A renormalized lower bound for a spin-½ chain with YXY, XZ, ZX and YY terms

Each site n ∈ ℤ has a spin ½, with Pauli matrices Xₙ, Yₙ, Zₙ, and

H = Σₙ [−YₙXₙ₊₁Yₙ₊₂ − 0.5 (XₙZₙ₊₁ + ZₙXₙ₊₁) − 0.75 YₙYₙ₊₁].

Bound the ground-state energy per site, e, by consistent marginals that a matrix-product tensor compresses.

Bounds are rounded outwards (lower ones down, upper ones up). Gaps come from the printed numbers.

Take the matrix-product state with A(↑) = [[−3, −6], [6, 1]] and A(↓) = [[8, −3], [3, 1]]. On the entries 11, 12, 22 of a symmetric M, its transfer map M → ΣAMAᵀ is [[73, −12, 45], [6, −40, −9], [45, 18, 2]], with leading eigenvalue 94.79. Contracting with the left and right fixed points [[0.672, −0.008], [−0.008, 0.328]] and [[0.672, 0.008], [0.008, 0.328]] (shown rounded) gives ⟨YₙXₙ₊₁Yₙ₊₂⟩ = 0.2672, ⟨XₙZₙ₊₁⟩ = 0.4765, ⟨ZₙXₙ₊₁⟩ = 0.4765 and ⟨YₙYₙ₊₁⟩ = 0.6178, so e ≤ −1.2070. Bond dimension χ = 48 gives e ≤ −1.3126. The best product state found has −1.0013, which puts the correlation energy at about 0.3113. Gaps to −1.3126, in brackets below, are fractions of that.

Minimizing the energy over density matrices of a window whose left and right marginals agree gives e ≥ −1.588 on 3 sites (88%), −1.419 on 4 (34%), −1.407 on 5 (30%), −1.360 on 6 (15%) and −1.341 on 7 (9.1%), the last in 2 s.

Beyond six sites, keep only ω = (1⊗W⊗1)ρ(1⊗W⊗1)ᵀ, of side 4χ², where W sends the inner spins to the product of their matrices: ↑↑ → [[−27, 12], [−12, −35]], ↑↓ → [[−42, 3], [51, −17]], ↓↑ → [[−42, −51], [−3, −17]], ↓↓ → [[55, −27], [27, −8]], and so on. If R and L multiply in one more spin's matrix on the right and on the left, the next length's ω′ ⪰ 0 has tr_right ω′ = (1⊗R)ω(1⊗R)ᵀ and tr_left ω′ = (L⊗1)ω(L⊗1)ᵀ. The true state meets all these conditions whatever the tensor, so each entry below is a lower bound on e. A column ends when it stalls, closes the gap or grows costly.

sites | side of ρ | the tensor above | a χ = 3 tensor with energy −1.274 | a χ = 4 tensor with energy −1.3029
8 | 256 | −1.337 (7.8%), 0.2 s | −1.331 (5.9%), 0.7 s | −1.330 (5.6%), 3 s
12 | 4096 | −1.333 (6.6%), 0.3 s | −1.326 (4.3%), 2 s | −1.324 (3.7%), 12 s
16 | 65536 | −1.332 (6.2%), 0.4 s | −1.325 (4.0%), 4 s | −1.3191 (2.1%), 21 s
24 | 2²⁴ | not run | −1.325 (4.0%), 6 s | −1.3174 (1.5%), 39 s
32 | 2³² | not run | −1.324 (3.7%), 8 s | not run

Compression leaves a gap of 0.0048 at best in this table, 5.9 times smaller than the 0.0284 of seven full sites. A random χ = 2 tensor gives −1.346 (11%) on 12 sites. Altogether −1.3174 ≤ e ≤ −1.3126. The lower bound comes from the table's entry for 24 sites and χ = 4, and the upper from the state with χ = 48, by separate certificates that are not printed.

uncertified mean | optimum on 24 sites, χ = 4 | a trial state of large χ
YₙXₙ₊₁Yₙ₊₂ | 0.5290 | 0.5250
XₙZₙ₊₁ | 0.3969 | 0.3923
ZₙXₙ₊₁ | 0.3969 | 0.3923
YₙYₙ₊₁ | 0.5220 | 0.5271